Intensity-dependent Rabi model with a Stark term and a Kerr term: lowest level of a sector

A doublet (σz = ±1, σ₊ = σ₋† = |↑⟩⟨↓|) couples to an untruncated oscillator a. In units of a's quantum,
H = a†a + σz − 0.5σz a†a + 0.1a†²a² + 0.1(a√(a†a) + √(a†a)a†)(σ₊ + σ₋).
Enclose the lowest energy E among the states that H connects to |0,↑⟩ (no quanta).

Bounds are rounded outwards (lower ones down, upper ones up). Gaps, misses and percentage errors come from the printed numbers.

a√(a†a)σ₋ annihilates |0,↑⟩, and √(a†a)a†σ₋ and √(a†a)a†σ₊ alternately generate |0,↑⟩, |1,↓⟩, |2,↑⟩, |3,↓⟩, |4,↑⟩, …. In this chain d(n) = ⟨n|H|n⟩ and β(n) = ⟨n−1|H|n⟩², counting sites from 0.
|2j,↑⟩: d(2j) = 2j + 1 − 0.5(2j) + 0.1(2j)(2j−1) = 0.4j² + 0.8j + 1, β(2j) = 0.01(2j)².
|2j+1,↓⟩: d(2j+1) = (2j+1) − 1 + 0.5(2j+1) + 0.1(2j+1)(2j) = 0.4j² + 3.2j + 0.5, β(2j+1) = 0.01(2j+1)².
Thus d = 1, 0.5, 2.2, 4.1, 4.2, 8.5, 7, 13.7, … and β = 0, 0.01, 0.04, 0.09, 0.16, 0.25, 0.36, 0.49, ….

For any weight q > 0, a link can lower the energy by at most qψ(n)² + (β/q)ψ(n−1)², by a completed square. So H ≥ diag R, with R(n) = d(n) − q(n) − β(n+1)/q(n+1) and q(0) = 0. The weights q(2j) = 0.5(2j) and q(2j+1) = 0.04(2j+1) give
R(2j) = 0.4j² + 0.8j + 1 − 0.5(2j) − 0.25(2j+1) = 0.4j² − 0.7j + 0.75,
R(2j+1) = 0.4j² + 3.2j + 0.5 − 0.04(2j+1) − 0.02(2j+2) = 0.4j² + 3.08j + 0.42.
So R = 0.75, 0.42, 0.45, 3.9, 0.95, … and E ≥ R(1) = 0.42.

Now keep sites 0 to 3 exact. For the tail, q(2j) = 0.8(2j) and q(2j+1) = 0.8(2j+1) give
R(2j) = 0.4j² + 0.8j + 1 − 0.8(2j) − 0.0125(2j+1) = 0.4j² − 0.825j + 0.9875,
R(2j+1) = 0.4j² + 3.2j + 0.5 − 0.8(2j+1) − 0.0125(2j+2) = 0.4j² + 1.575j − 0.325.
Beyond site 3, R(n) ≥ R(4) = 0.9375 ≥ x = 0.4581, so there the pivots of H − x, eliminated inwards by p(n) = d(n) − x − β(n+1)/p(n+1), are at least q(n). From q(4) = 3.2, rounding down:
p(3): 3.6419 − 0.16/3.2 → 3.5919
p(2): 1.7419 − 0.09/3.5919 → 1.7168
p(1): 0.0419 − 0.04/1.7168 → 0.0186
p(0): 0.5419 − 0.01/0.0186 → 0.0042
All are positive, so E ≥ 0.4581. The state ψ = (18, −100, 12, −1) has Σψ² = 10469 and Σdψ² = 324 + 5000 + 316.8 + 4.1 = 5644.9, and the links subtract 2(1800√0.01 + 1200√0.04 + 12√0.09) ≥ 847.2, so ⟨H⟩ ≤ (5644.9 − 847.2)/10469 ≤ 0.4583.

The coupling lowers the level by S = d(1) − E ≈ 0.0418. Each row is a separate certificate, whose pivots keep more digits than the worked ones.
last site kept | lower (pivots) | upper (chain cut there) | gap/S | time
1 | 0.456 | 0.481 | 0.60 | 4 ms
2 | 0.45807 | 0.45857 | 0.012 | 4 ms
3 | 0.4582411 | 0.4582456 | 1.1e-4 | 4 ms
4 | 0.458241694 | 0.458241760 | 1.6e-6 | 4 ms

The bound 0.42 misses by 91% of S, of which 30% is ⟨R⟩ − R(1) and 70% the dropped squares. Uncertified, ⟨a†a⟩ ≈ 0.981 and ⟨σz⟩ ≈ −0.909.

Second-order perturbation theory about site 1 gives 0.5 − 0.01/0.5 − 0.04/1.7 ≈ 0.4565, which is too low by 4.2% of S. Without the even links (rotating-wave approximation) the lowest level is in the pair |0,↑⟩, |1,↓⟩, at 0.75 − √(0.25² + 0.01) ≈ 0.4807, which is too high by 54% of S.

With the couplings scaled by λ, new round weights, and the miss and S taken from each row's upper bound:
λ | bound from the least R | E | its miss/S
0.25 | 0.49300 | [0.49728, 0.49729] | 158%
0.5 | 0.4775 | [0.4892, 0.4893] | 110%
1.5 | 0.3250 | [0.4099, 0.4100] | 94%
2 | 0.215 | [0.347, 0.348] | 88%
3 | −0.080 | [0.187, 0.188] | 86%